Is the CCSD density matrix that of any state? Nitrogen trifluoride (NF₃) with N–F at 2.3 Å, (6e, 6o)

The model geometry is C3v, with these bond lengths in Å: each N–F 1.35. Angle: F1–N–F2 102°. From there N–F1, N–F2 and N–F3 are set to 2.3 Å, the pieces moving rigidly. H is the Coulomb Hamiltonian of 6 electrons in the 6 natural orbitals of a ¹A′ CASSCF/cc-pVDZ solution, with 14 inner orbitals (9 a′, 5 a″) kept full. This finite model is defined by its integrals in double precision, and its lower bounds say nothing about the continuum.

Orbitals (Cs labels; main atomic weights):
1 (a′): σ(N–F1); N 2p 46%, F1 2p 36%
2 (a″): σ(N–F2, N–F3); F2/F3 2p 54%, N 2p 46%
3 (a′): σ(N–F); F 2p 52%, N 2p 47%
4 (a′): σ*(N–F); N 2p 53%, F 2p 47%
5 (a′): σ*(N–F1); N 2p 54%, F1 2p 31%
6 (a″): σ*(N–F2, N–F3); N 2p 54%, F2/F3 2p 46%

The determinant Φ with occupations |222000⟩ lies at −351.8969 hartree. E is H's lowest singlet eigenvalue, in millihartree (mEh) from there, and −E will be called the correlation energy. Which positivity conditions do the CCSD moments break, and does that take the CCSD energy below E?

Energy bounds are rounded outwards (lower ones down, upper ones up), and the Hartree–Fock, MP2, CCSD and CCSD(T) energies towards E. The bounds' gaps, and the percentages that follow, come from the printed numbers.

⟨H⟩ is linear in the one- and two-electron density matrices (the moments), so its minimum under conditions that every state obeys is a lower bound, here certified in interval arithmetic. The minimizing moments are called the optimum. With annihilators a, occupations n = a†a and their total N, ⟨B†B⟩ ≥ 0 for any linear combination B of monomials aa (D), a†a† (Q) or a†a (G). For aaa (T1) or a†aa (T2), the three-electron terms cancel in ⟨B†B + BB†⟩ ≥ 0. The moments are spin-invariant, and obey the sum rules ⟨X(N − 6)⟩ = ⟨XS_z⟩ = 0 for X = 1 or a†a.

Full CI (95 ¹A′ functions) gives a state Ψ with the leading weights |222000⟩ 0.229, |121110⟩ 0.104, |211101⟩ 0.104, |220200⟩ 0.083, |112011⟩ 0.074, |022020⟩ 0.070. Ψ proves E ≤ −616.312 and is numerically exact, so a lower bound's gap to that is its own slack. MP2, CCSD (iterated from the CISD amplitudes) and CCSD(T) are floating-point values for the same H, on the restricted Hartree–Fock solution that Φ relaxes to. Its HOMO–LUMO gap is 0.29 hartree. In mEh from Φ, it lies at −9.057, MP2 at −396.298, CCSD at −770.662 and CCSD(T) at −987.698.

The CCSD moments are symmetrized matrix elements between its left (Λ) and right states. They obey the sum rules and give its energy, but since the two states differ, squares need not be positive. Like the optima, they are uncertified. In this selection, n with no arrow counts both spins, and S is an orbital's spin.
rounded mean of | Ψ | CCSD | DQG+T1+T2 | DQG
n₁, n₂ | 1.328 | 0.718 | 1.331 | 1.378
n₃ | 1.253 | 0.441 | 1.259 | 1.294
n₄ | 0.746 | 1.511 | 0.741 | 0.705
n₅, n₆ | 0.672 | 1.306 | 0.669 | 0.622
a†₅↑a†₅↓a₁↓a₁↑ | −0.321 | −0.497 | −0.319 | −0.349
a†₄↑a†₄↓a₃↓a₃↑ | −0.318 | −0.686 | −0.316 | −0.317
a†₅↑a†₅↓a₃↓a₃↑ | −0.029 | 0.541 | −0.032 | −0.073
S₁·S₃ | −0.089 | −0.001 | −0.092 | −0.104
S₃·S₄ | 0.070 | 0.292 | 0.070 | 0.073

An eigenvalue is the least value of a condition's mean square over B with coefficients of norm 1. For the CCSD moments:
condition | eigenvalue | its operator B
D | −0.94 | 0.74 a₃↓a₃↑ − 0.36 a₅↓a₅↑ − 0.36 a₆↓a₆↑ + 0.31 a₄↓a₄↑ − 0.17 a₄↓a₃↑ + …
Q | −0.86 | 0.60 a†₄↑a†₄↓ + 0.50 a†₃↑a†₃↓ − 0.33 a†₅↑a†₅↓ − 0.33 a†₆↑a†₆↓ − 0.27 a†₁↑a†₁↓ + …
G | −3.0 | 0.36 n₃↑ + 0.36 n₃↓ + 0.32 n₁↑ + 0.32 n₁↓ + 0.32 n₂↑ + …
T1 | −1.7 | 0.46 a₅↓a₅↑a₄↑ + 0.46 a₆↓a₆↑a₄↑ − 0.39 a₄↑a₃↓a₃↑ + 0.30 a₃↑a₁↓a₁↑ + 0.30 a₃↑a₂↓a₂↑ + …
T2 | −3.5 | 0.33 n₃↑a₅↑ + 0.31 n₃↓a₅↑ + 0.29 n₁↑a₅↑ + 0.28 n₂↑a₅↑ + 0.27 n₁↓a₅↑ + …

CCSD violates D, for example on orbitals 3 [σ(N–F)] and 4 [σ*(N–F)]. Take B₁ = a₄↓a₄↑ and B₂ = a₃↓a₃↑.
rounded mean of | Ψ | CCSD
B₁†B₁ = n₄↑n₄↓ | 0.223 | 0.400
B₂†B₂ = n₃↑n₃↓ | 0.476 | −0.144
B₁†B₂ = a†₄↑a†₄↓a₃↓a₃↑ | −0.318 | −0.686
The last column's −0.144 for B₂ is already impossible, and the cross term makes it worse. For B = B₁ + B₂, ⟨B†B⟩ = 0.400 − 0.144 − 2×0.686 = −1.116, against 0.063 in Ψ.

CCSD violates Q, for example on orbitals 3 [σ(N–F)] and 4 [σ*(N–F)]. Take B₁ = a†₃↑a†₃↓ and B₂ = a†₄↑a†₄↓.
rounded mean of | Ψ | CCSD
B₁†B₁ = (1−n₃↑)(1−n₃↓) = 1 − n₃↑ − n₃↓ + n₃↑n₃↓ | 0.223 | 0.415
B₂†B₂ = (1−n₄↑)(1−n₄↓) = 1 − n₄↑ − n₄↓ + n₄↑n₄↓ | 0.476 | −0.112
B₁†B₂ = a₃↓a₃↑a†₄↑a†₄↓ = a†₄↑a†₄↓a₃↓a₃↑ | −0.318 | −0.686
The last column's −0.112 for B₂ is already impossible, and the cross term makes it worse. For B = B₁ + B₂, ⟨B†B⟩ = 0.415 − 0.112 − 2×0.686 = −1.069, against 0.063 in Ψ.

CCSD violates G, for example on orbitals 3 [σ(N–F)] and 5 [σ*(N–F1)]. For B = a†₅↑a₃↓, B†B = n₃↓(1−n₅↑) = n₃↓ − n₃↓n₅↑ has the mean 0.412 in Ψ, but −0.578 in CCSD.

CCSD violates T1, for example on orbitals 4 [σ*(N–F)], 5 [σ*(N–F1)] and 6 [σ*(N–F2, N–F3)]. For B = a₆↑a₅↑a₄↓ (braces are anticommutators), {B†, B} = n₄↓n₅↑n₆↑ + (1−n₄↓)(1−n₅↑)(1−n₆↑) = 1 − n₄↓ − n₅↑ − n₆↑ + n₄↓n₅↑ + n₄↓n₆↑ + n₅↑n₆↑ has the mean 0.391 in Ψ, but −0.935 in CCSD.

CCSD violates T2, for example on orbitals 3 [σ(N–F)], 5 [σ*(N–F1)] and 6 [σ*(N–F2, N–F3)]. For B = a†₃↓a₆↑a₅↑, {B†, B} = (1−n₃↓)n₅↑n₆↑ + n₃↓(1−n₅↑)(1−n₆↑) = n₃↓ − n₃↓n₅↑ − n₃↓n₆↑ + n₅↑n₆↑ has the mean 0.296 in Ψ, but −1.326 in CCSD.

The lower bounds L are:
conditions | L | gap over −E | seconds
DQ | −1508.332 | 145% | 0.03
DQG | −629.729 | 2.2% | 0.04
DQG+T1 | −619.266 | 0.48% | 0.1
DQG+T1+T2 | −616.911 | 0.097% | 0.4
Each comes with an identity ⟨H⟩ − L = a sum of squares, which holds for any moments that obey the sum rules. Split by condition, the certificates found give, in mEh:
certificate | moments | D | Q | G | T1 | T2 | rounding | ⟨H⟩ − L
DQ | Ψ | 442.141 | 449.877 | – | – | – | 0.002 | 892.020
DQ | CCSD | 297.210 | 440.458 | – | – | – | 0.002 | 737.670
DQG | Ψ | 1.405 | 0.955 | 11.056 | – | – | 0.001 | 13.417
DQG | CCSD | −23.293 | −52.243 | −65.398 | – | – | 0.001 | −140.933
DQG+T1 | Ψ | 0.236 | 0.688 | 0.338 | 1.691 | – | 0.001 | 2.954
DQG+T1 | CCSD | −24.942 | −115.409 | −47.677 | 36.631 | – | 0.001 | −151.396
DQG+T1+T2 | Ψ | 0.014 | 0.023 | 0.106 | 0.007 | 0.447 | 0.002 | 0.599
DQG+T1+T2 | CCSD | −7.773 | −84.864 | −29.273 | 12.435 | −44.278 | 0.002 | −153.751

DQG already shows that CCSD is below E, and DQG+T1+T2 puts it at least 153.751 mEh below (about 25% of −E). The most negative term of the DQG certificate is from G. DQG already shows that CCSD(T) is below E, and DQG+T1+T2 puts it at least 370.787 mEh below (about 60% of −E). MP2 is at least 220.014 mEh above E (about 36% of −E).